Free energy of the four-level solid-on-solid model on the king's-move lattice

The infinite king's-move lattice has a site at each integer (x,y). Bonds join sites that differ by (1,0), (0,1), (1,−1) or (1,1). Each site has a height h = 0 to 3, with steps gᵢⱼ = |hᵢ − hⱼ|, and eᵢ is 1 at either wall (h = 0 or 3) and 0 between them. The Boltzmann weight has a factor (2/3)^gᵢⱼ for each bond and (3/2)^eᵢ for each site. Bound κ = lim Z^(1/N), where Z sums these weights on a rectangle of N sites with free boundaries. The free energy per site is −kT ln κ.

Bounds are rounded outwards (lower ones down, upper ones up), and the gaps between them come from the printed numbers.

Let λₙ and μₙ be the growth factors of Z per row on an open strip and on a cylinder, with rows of n sites. Building Z column by column instead uses a matrix S that is symmetric, because the weights are mirror symmetric. Rayleigh's principle for S, with half of a strip as trial vector, gives κ^(n−m) ≥ λₙ/λₘ for odd m < n, and tr Sⁿ gives κⁿ ≤ μₙ for even n (Calkin–Wilf).

Each growth factor is the top eigenvalue of a transfer matrix T. Rows equivalent under spatial symmetry or exchanging 0 with 3 and 1 with 2 form one class. Entry (i, j) sums the weights of all rows of class j that can follow one of class i.

Strip of 1, on 0, 1: 18T = [35 20; 30 30], so λ₁ = (65 + 5√97)/36 ≈ 3.1735.
Strip of 2, on 00, 01, 02, 03, 11, 12: 236196T = [535537 218144 74496 27648 55872 27648; 245412 228384 89856 27648 125712 62208; 125712 134784 89856 27648 93312 62208; 93312 82944 55296 27648 41472 27648; 125712 251424 124416 27648 282852 139968; 93312 186624 124416 27648 209952 139968] maps (26, 20, 13, 8, 24, 19) to (21342714, 16536744, 10774944, 6545664, 19583424, 15695424), so 19583424/24 ≤ 236196λ₂ ≤ 10774944/13. Numerically, λ₂ ≈ 3.4816.

Each eigenvalue lies between a Rayleigh quotient and the largest ratio (Tv)ᵢ/vᵢ of a positive vector (Collatz–Wielandt), and what follows uses those enclosures unrounded, or the exact values. The table takes the best m, and gives the least gap so far in ln κ over the estimated entropy, Δ ≈ 0.17 per site. The time at n = 5 includes finding μ₅.
n | m | κ ≥ | κ ≤ | gap/Δ | time
2 | 1 | 1.0970 | 1.5672 | 210% | <0.01 s
3 | 1 | 1.2158 | – | 149% | <0.01 s
4 | 3 | 1.4986 | 1.5486 | 19% | <0.01 s
5 | 3 | 1.5192 | – | 11% | 0.03 s
6 | 5 | 1.5470 | 1.5485 | 0.57% | 0.1 s
7 | 5 | 1.54761 | – | 0.34% | 0.1 s
8 | 7 | 1.548360 | 1.548401 | 0.016% | 2 s
9 | 7 | 1.548377 | – | 0.0091% | 2 s

Altogether 1.548377 ≤ κ ≤ 1.548401, so 0.437207 ≤ ln κ ≤ 0.437223. With all weights raised to the powers 1 ∓ 0.01, μ₈ gives κ ≤ 1.544262 and κ ≤ 1.552650. As ln κ is convex in that power, chords to κ ≥ 1.548377 bound its slope, the mean log weight per site: 0.2661 ≤ ⟨ln w⟩ ≤ 0.2756. So the entropy has 0.1616 ≤ ln κ − ⟨ln w⟩ ≤ 0.1712.